Free energy of the six-state clock ferromagnet on the trilayer square lattice

The infinite trilayer square lattice has sites A, B and C in each cell (x,y). The bonds are A–A(1,0), A–A(0,1), A–B, B–B(1,0), B–B(0,1), B–C, C–C(1,0), C–C(0,1) and their translates, where a bare letter means cell 0. Each site has an angle θ of 0 to 5 times 60°, and cᵢⱼ = 2cos(θᵢ − θⱼ). The Boltzmann weight has a factor (8/7)^cᵢⱼ for each bond. Z sums these weights on a box of N sites with free boundaries. Bound p = lim (ln Z)/N, which is −βf per site.

Bounds are rounded outwards (lower ones down, upper ones up). Gaps and percentages come from the printed numbers.

The best product state found is uniform. Its mean log weight is zero, so its entropy gives p ≥ 1.7917 (Gibbs–Bogoliubov).

Order the sites by y, then x, then letter, and write the weight as a product of one factor W per site, which depends on that site and on a few earlier ones, its shield. Summing over the last site turns its W into a number R(shield), and so on backwards, so each site multiplies Z by between min R and max R. Moving a positive factor from some sites in one W to their translates in another leaves p unchanged, and can make R more even. Each site is numbered 0, and its shield 1, 2, … is the first k of its list, but always includes those before the semicolon, with which it interacts.
A: A(−1,0), A(0,−1); B(−1,0), B(0,−1), A(1,−1), B(1,−1)
B: A, B(−1,0), B(0,−1); C(−1,0), B(1,−1), C(0,−1)
C: B, C(−1,0), C(0,−1); C(1,−1), B(1,−1), C(2,−1)
Shield states are listed up to rotations and reflections of all the spins together.

With nothing moved, only the sites that interact with site 0 matter.
A: W = (8/7)^(c₀₁ + c₀₂), so R(00) = 1.706 + 2×1.306 + 2×0.766 + 0.586 = 6.436, R(01) = 2×1.4927 + 2 + 2×0.6699 ≈ 6.325, R(02) = 2×1.14286 + 1.30612 + 2×0.87500 + 0.76563 ≈ 6.107, R(03) = 6 = 6.000.
B: W = (8/7)^(c₀₁ + c₀₂ + c₀₃), so R(000) = 2.2282 + 2×1.4927 + 2×0.6699 + 0.4488 ≈ 7.002, R(001) = R(010) = R(011) = 1.950 + 1.706 + 0.875 + 0.513 + 0.586 + 1.143 = 6.773, R(002) = R(020) = R(022) = 2×1.4927 + 2 + 2×0.6699 ≈ 6.325, R(012) = R(015) = R(021) = 2×1.306 + 1.706 + 2×0.766 + 0.586 = 6.436, R(024) = 6 = 6.000, and otherwise R = 6.107.
C: W = (8/7)^(c₀₁ + c₀₂ + c₀₃), so R(000) = 2.2282 + 2×1.4927 + 2×0.6699 + 0.4488 ≈ 7.002, R(001) = R(010) = R(011) = 1.950 + 1.706 + 0.875 + 0.513 + 0.586 + 1.143 = 6.773, R(002) = R(020) = R(022) = 2×1.4927 + 2 + 2×0.6699 ≈ 6.325, R(012) = R(015) = R(021) = 2×1.306 + 1.706 + 2×0.766 + 0.586 = 6.436, R(024) = 6 = 6.000, and otherwise R = 6.107.
Hence, rounding outwards, 6.000 × 6.000 × 6.000 ≤ e^(3p) ≤ 6.436 × 7.003 × 7.003, and 1.791 ≤ p ≤ 1.919.

Next, arbitrary moved factors are optimized for each side separately, the lower one by a local search. The upper bound is then the Markov entropy decomposition, which replaces the entropy per site by that of a site given its shield. Gaps are relative to Δ = p − 1.7918, the gain over uniformly random states, which is 0.0492 at the midpoint of the best bounds.
k | shield states | p ≥ | p ≤ | gap/Δ | time
2 | 44 | 1.791 | 1.919 | 260% | 0.1 s
3 | 60 | 1.795 | 1.900 | 213% | 0.1 s
4 | 336 | 1.802 | 1.879 | 157% | 0.2 s
5 | 1,968 | 1.822 | 1.861 | 79% | 2 s
6 | 11,712 | 1.832 | 1.850 | 37% | 19 s

Adding B(1,−1) for A, C(0,−1) for B and C(2,−1) for C at k = 6 divides the gap by 2.2, while adding B(−1,0) for A at k = 3 removes 18% of it. The table's lower bounds first beat the product state's at k = 3. The Bethe approximation, 1.8391, is not excluded by the bounds. At k = 4, the upper bound is 1.919 with nothing moved, no better with one-site factors and 1.879 with pairs, as with all factors.

The local distribution that attains the k = 6 upper bound has, uncertified, ⟨cᵢⱼ⟩ = 0.362, against 0 in the product state. With the weight (8/7)^(cᵢⱼ) changed to w^(cᵢⱼ), w = 80/77 gives p ≤ 1.796 and w = 44/35 gives p ≤ 1.993. As p is convex in ln w, with slope (8/3)⟨cᵢⱼ⟩, chords to p ≥ 1.832 prove 0.14 ≤ ⟨cᵢⱼ⟩ ≤ 0.64, averaged over bonds.